Lattice gas on the hyperoctagon lattice, with V₁, V₂, V₃ and V₄

The infinite hyperoctagon lattice has sites (1,0,−1), (0,0,0), (−1,1,0), (0,−1,1), repeated with periods (2,2,2), (2,−2,2) and (−2,2,2), with metric R² = x² + y² + z². Each site has an occupation n = 0 or 1, and H = Σ V nᵢnⱼ, counting each pair once, with couplings labelled by symmetry class.

class | R² | example | pairs per site
1 | 2 | (0,0,0) to (−1,1,0) | 3/2
2 | 6 | (2,1,−1) to (0,0,0) | 3
3 | 10 | (0,0,0) to (3,1,0) | 3
4 | 12 | (0,0,0) to (−2,2,2) | 3

Bound the least energy per site E₀ at each density θ from 0 to 1/2, for (V₁, V₂, V₃, V₄) = (5, 2, 1, 1) and (10, 2, 1, −1).

With spatial averages θ = ⟨n⟩ and P = ⟨nᵢnⱼ⟩, the energy per site is E = (3/2)V₁P₁ + 3V₂P₂ + 3V₃P₃ + 3V₄P₄. An inequality that holds in every state of a small cluster can be averaged over all the cluster's symmetry images. That makes it a linear constraint on these moments in any configuration, periodic or not. Below, a, b, c, … are the values on a cluster's sites, in order, and brackets give the classes of their pairs. Coexisting domains of two structures attain the chord between their points (θ, E). Kanamori's method proves a chord to be E₀ by writing E minus the chord as a sum of nonnegative terms.

For (5, 2, 1, 1), E = (15/2)P₁ + 6P₂ + 3P₃ + 3P₄. A search of periodic cells suggests these structures, with moments (θ, P₁, P₂, P₃, P₄):
I: the empty lattice; (0, 0, 0, 0, 0); E = 0
II: particles only where 3x + 2z ≡ 0, 3 mod 12 (24-site cell, space group P4₁2₁2); (1/6, 0, 0, 0, 0); E = 0
III: particles only where 3x + 2z ≡ 0, 3, 4, 7 mod 12 (24-site cell, space group P4₁2₁2); (1/3, 0, 1/6, 0, 0); E = 1
IV: particles only where 2x + y ≡ 0, 1 mod 4 (8-site cell, space group P4₃32); (1/2, 0, 1/2, 0, 0); E = 3

Chord I–II is exact, as E = (15/2)P₁ + 6P₂ + 3P₃ + 3P₄ ≥ 0.
On the 6-site cluster a (1,0,−1), b (−2,1,−1), c (0,0,0), d (−1,1,0), e (0,−1,1), f (−1,2,1) [ac, bd, cd, ce, df in class 1; ad, ae, bc, bf, cf, de in 2; ab, ef in 3; af, be in 4], the integer N = a+b+c+d+e+f has ⟨N⟩ = 6θ and ⟨N²⟩ = 6θ + 10P₁ + 12P₂ + 4P₃ + 4P₄, so (N−1)(N−2) ≥ 0 gives L₁ = 1 − 6θ + 5P₁ + 6P₂ + 2P₃ + 2P₄ ≥ 0.
Chord II–III is exact, as E − (6θ − 1) = L₁ + (5/2)P₁ + P₃ + P₄ ≥ 0.
On the tetrahedron a (1,−1,−2), b (2,2,−2), c (0,0,0), d (3,1,0) [ac, bd in 2; ab, cd in 3; ad, bc in 4], N = a+b+c+d has ⟨N⟩ = 4θ and ⟨N²⟩ = 4θ + 4P₂ + 4P₃ + 4P₄, so (N−1)(N−2) ≥ 0 gives L₂ = 1 − 4θ + 2P₂ + 2P₃ + 2P₄ ≥ 0.
On the tetrahedron a (1,0,−1), b (0,0,0), c (−1,1,0), d (−1,2,1) [ab, bc, cd in 1; ac, bd in 2; ad in 4], N = a+b+c+d has ⟨N⟩ = 4θ and ⟨N²⟩ = 4θ + 6P₁ + 4P₂ + 2P₄, so (N−1)(N−2) ≥ 0 gives L₃ = 1 − 4θ + 3P₁ + 2P₂ + P₄ ≥ 0.
On the tetrahedron a (1,0,−1), b (2,1,−1), c (0,0,0), d (−1,1,0) [ab, ac, cd in 1; ad, bc in 2; bd in 3], N = a+b+c+d has ⟨N⟩ = 4θ and ⟨N²⟩ = 4θ + 6P₁ + 4P₂ + 2P₃, so (N−1)(N−2) ≥ 0 gives L₄ = 1 − 4θ + 3P₁ + 2P₂ + P₃ ≥ 0.
Chord III–IV is exact, as E − (12θ − 3) = (1/2)L₂ + (1/2)L₃ + 2L₄ + (3/2)P₄ ≥ 0.

So at chemical potential μ the ground state has θ = 1/6 for 0 < μ < 6 and θ = 1/3 for 6 < μ < 12. A linear program at fixed θ also bounds E₀, starting from the range that the one-site moment leaves each term alone (Fréchet's inequalities). The table gives its bound at the θ of II, III and IV as larger clusters are admitted, and the worst gap there, relative to the 15/8 by which IV beats a random arrangement with the same θ, which has E = 39/8.

θ | 1/6 | 1/3 | 1/2 | gap
each term alone (Fréchet) | 0 | 0 | 0 | 160%
plus L on ≤ 4 sites | 0 | 1 | 3 | 0
plus L on ≤ 6 sites | 0 | 1 | 3 | 0

For (10, 2, 1, −1), E = 15P₁ + 6P₂ + 3P₃ − 3P₄. The candidates are:
I: θ = 0, E = 0
V: particles only where x + y ≡ 1 mod 4 (4-site cell, space group R32); (1/4, 0, 0, 0, 1/4); E = −3/4
VI: particles only where z ≡ 1 mod 2 (4-site cell, space group F222); (1/2, 1/6, 1/6, 1/6, 1/2); E = 5/2

On (0,0,0), (−1,1,0), (1,−1,2) [ab in 1; ac in 2; bc in 4], (a+b−c)(a+b−c−1) ≥ 0 gives L₅ = θ + P₁ − P₂ − P₄ ≥ 0.
Chord I–V is exact, as E + 3θ = 3L₅ + 12P₁ + 9P₂ + 3P₃ ≥ 0.
On the centred triangle a (1,0,−1), b (0,0,0), c (−1,1,0), d (0,−1,1) [ab, bc, bd in 1; ac, ad, cd in 2], N = a+b+c+d has ⟨N⟩ = 4θ and ⟨N²⟩ = 4θ + 6P₁ + 6P₂, so (N−1)(N−2) ≥ 0 gives L₆ = 1 − 4θ + 3P₁ + 3P₂ ≥ 0.
Chord V–VI is exact, as E − (13θ − 4) = 3L₄ + 3L₅ + L₆ ≥ 0.
So θ = 1/4 for −3 < μ < 13. At θ = 1/2 the linear program's bound, with Fréchet's inequalities always kept, drops from 5/2 to 5/3 without L₄, 3/2 without L₅ and 21/10 without L₆. No other single L matters there.

The searches whose results were kept took 0.02 s, with candidate clusters and inequalities already listed.